Temple's inequality for a cosh-type well on the line

(a) A particle on the line has H = −d²/dx² + V with V = (1/2) cosh⁴x − 4 sech²x (ħ²/2m = 1). E₀ is its lowest energy. Enclose E₀ from the mean and variance of H in simple states, with a proved bound on the next level.
(b) As in (a), with V = (1/2) cosh⁴x − 12 sech²x.
(c) As in (a), with V = (1/2) cosh⁴x − 20 sech²x.

Bounds are rounded outwards (lower ones down, upper ones up), and energy variances are rounded up. Gaps and percentages come from the rounded numbers as printed.

(a) The ground state has no node, so work among even states. Put y = sech²x ∈ (0, 1], so that y′ = −2y tanh x, tanh²x = 1 − y and V = 1/(2y²) − 4y.

Let E₁ be the next level in this sector. The Pöschl–Teller potential V₀ = −20y has levels eₙ = −(4 − 2n)² for n < 2, and a continuum from 0. Since
  y²(V − V₀ − 19/2) = 1/2 − 19y²/2 + 16y³ = (y − 2/5)²(29/10 + 16y) + (2/5)(y − 3/10)² ≥ 0
min–max gives E₁ ≥ −4 + 19/2 = 11/2.

If E₁ ≥ ρ, then (H − E₀)(H − ρ) ≥ 0, so a state of mean energy η < ρ and variance σ² gives Temple's bounds η − σ²/(ρ − η) ≤ E₀ ≤ η. Take ρ = 11/2.

For ψ = φ = (sech x)^(9/2), (H + 81/4)ψ = (1/(2y²) + 83y/4)φ. Averaging over the normalized φ², ⟨yⁿ⁺¹⟩/⟨yⁿ⟩ = (2n + 9)/(2(n + 5)), so ⟨1/y⁴⟩ = 128/35, ⟨1/y²⟩ = 48/35, ⟨1/y⟩ = 8/7, ⟨y⟩ = 9/10 and ⟨y²⟩ = 33/40. Then
  (ψ, (H + 81/4)ψ) = ⟨1/(2y²) + 83y/4⟩ = 24/35 + 747/40 = 5421/280
  ‖(H + 81/4)ψ‖² = ⟨1/(4y⁴) + 83/(4y) + 6889y²/16⟩ = 32/35 + 166/7 + 227337/640 = 340339/896
so η = −81/4 + 5421/280 = −249/280 and σ² = 340339/896 − (5421/280)² < 5.01. Thus E₀ ≥ −249/280 − 5.01/(11/2 + 249/280) > −1.68.

So −1.68 ≤ E₀ ≤ −0.88, a gap of 37% of the zero-point energy (2.19). Numerically (uncertified) E₀ ≈ −1.309. On the same scale the lower bound misses it by 17%, and the upper by 20%. Weinstein's η − σ, which is first order in σ, gives only E₀ ≥ −3.13 for this state.

(b) Put y = sech²x ∈ (0, 1], so that y′ = −2y tanh x, tanh²x = 1 − y and V = 1/(2y²) − 12y.

The Pöschl–Teller potential V₀ = −20y has levels eₙ = −(4 − 2n)² for n < 2, and a continuum from 0. Since
  y²(V − V₀ − 6) = 1/2 − 6y² + 8y³ = (y − 1/2)²(2 + 8y) ≥ 0
min–max gives E₁ ≥ −4 + 6 = 2.

Take ρ = 2.

For ψ = φ = (sech x)^(9/2), (H + 81/4)ψ = (1/(2y²) + 51y/4)φ. Averaging over the normalized φ², ⟨yⁿ⁺¹⟩/⟨yⁿ⟩ = (2n + 9)/(2(n + 5)), so ⟨1/y⁴⟩ = 128/35, ⟨1/y²⟩ = 48/35, ⟨1/y⟩ = 8/7, ⟨y⟩ = 9/10 and ⟨y²⟩ = 33/40. Then
  (ψ, (H + 81/4)ψ) = ⟨1/(2y²) + 51y/4⟩ = 24/35 + 459/40 = 681/56
  ‖(H + 81/4)ψ‖² = ⟨1/(4y⁴) + 51/(4y) + 2601y²/16⟩ = 32/35 + 102/7 + 85833/640 = 670207/4480
so η = −81/4 + 681/56 = −453/56 and σ² = 670207/4480 − (681/56)² < 1.72. Thus E₀ ≥ −453/56 − 1.72/(2 + 453/56) > −8.260.

For ψ = (1 − y/2)φ with φ = sech⁵x, (H + 8)ψ = (1/(2y²) − 1/(4y) − 17 + 77y/2 − 22y²)φ. Averaging over the normalized φ², ⟨yⁿ⁺¹⟩/⟨yⁿ⟩ = 2(n + 5)/(2n + 11), so ⟨1/y⁴⟩ = 315/128, ⟨1/y³⟩ = 105/64, ⟨1/y²⟩ = 21/16, ⟨1/y⟩ = 9/8, ⟨y⟩ = 10/11, ⟨y²⟩ = 120/143, ⟨y³⟩ = 112/143 and ⟨y⁴⟩ = 1792/2431. Then
  ‖ψ‖² = ⟨1 − y + y²/4⟩ = 1 − 10/11 + 30/143 = 43/143
  (ψ, (H + 8)ψ) = ⟨1/(2y²) − 1/(2y) − 135/8 + 47y − 165y²/4 + 11y³⟩ = 21/32 − 9/16 − 135/8 + 470/11 − 450/13 + 112/13 = −19/352
  ‖(H + 8)ψ‖² = ⟨1/(4y⁴) − 1/(4y³) − 271/(16y²) + 47/y + 991/4 − 1298y + 8921y²/4 − 1694y³ + 484y⁴⟩ = 315/512 − 105/256 − 5691/256 + 423/8 + 991/4 − 1180 + 24330/13 − 17248/13 + 78848/221 = 16647/113152
so η = −8 + (−19/352)/(43/143) = −11255/1376 and σ² = (16647/113152)/(43/143) − (247/1376)² < 0.458. Thus E₀ ≥ −11255/1376 − 0.458/(2 + 11255/1376) > −8.225.

So −8.225 ≤ E₀ ≤ −8.179, a gap of 1.4% of the zero-point energy (3.30). Numerically (uncertified) E₀ ≈ −8.1959. On the same scale the lower bounds −8.260 and −8.225 miss it by 1.9% and 0.88%, and the upper bounds −8.089 and −8.179 by 3.2% and 0.51%. Weinstein's η − σ, which is first order in σ, gives only E₀ ≥ −8.857 for the last state.

(c) Put y = sech²x ∈ (0, 1], so that y′ = −2y tanh x, tanh²x = 1 − y and V = 1/(2y²) − 20y.

The Pöschl–Teller potential V₀ = −30y has levels eₙ = −(5 − 2n)² for n < 5/2, and a continuum from 0. Since
  y²(V − V₀ − 55/8) = 1/2 − 55y²/8 + 10y³ = 10y(y − 1/2)² + (25/8)(y − 2/5)² ≥ 0
min–max gives E₁ ≥ −9 + 55/8 = −17/8.

Take ρ = −17/8.

For ψ = φ = (sech x)^(9/2), (H + 81/4)ψ = (1/(2y²) + 19y/4)φ. Averaging over the normalized φ², ⟨yⁿ⁺¹⟩/⟨yⁿ⟩ = (2n + 9)/(2(n + 5)), so ⟨1/y⁴⟩ = 128/35, ⟨1/y²⟩ = 48/35, ⟨1/y⟩ = 8/7, ⟨y⟩ = 9/10 and ⟨y²⟩ = 33/40. Then
  (ψ, (H + 81/4)ψ) = ⟨1/(2y²) + 19y/4⟩ = 24/35 + 171/40 = 1389/280
  ‖(H + 81/4)ψ‖² = ⟨1/(4y⁴) + 19/(4y) + 361y²/16⟩ = 32/35 + 38/7 + 11913/640 = 111807/4480
so η = −81/4 + 1389/280 = −4281/280 and σ² = 111807/4480 − (1389/280)² < 0.349. Thus E₀ ≥ −4281/280 − 0.349/(−17/8 + 4281/280) > −15.3158.

So −15.3158 ≤ E₀ ≤ −15.2892, a gap of 0.63% of the zero-point energy (4.20). Numerically (uncertified) E₀ ≈ −15.29605. On the same scale the lower bound misses it by 0.47%, and the upper by 0.16%. Weinstein's η − σ, which is first order in σ, gives only E₀ ≥ −15.8801 for this state.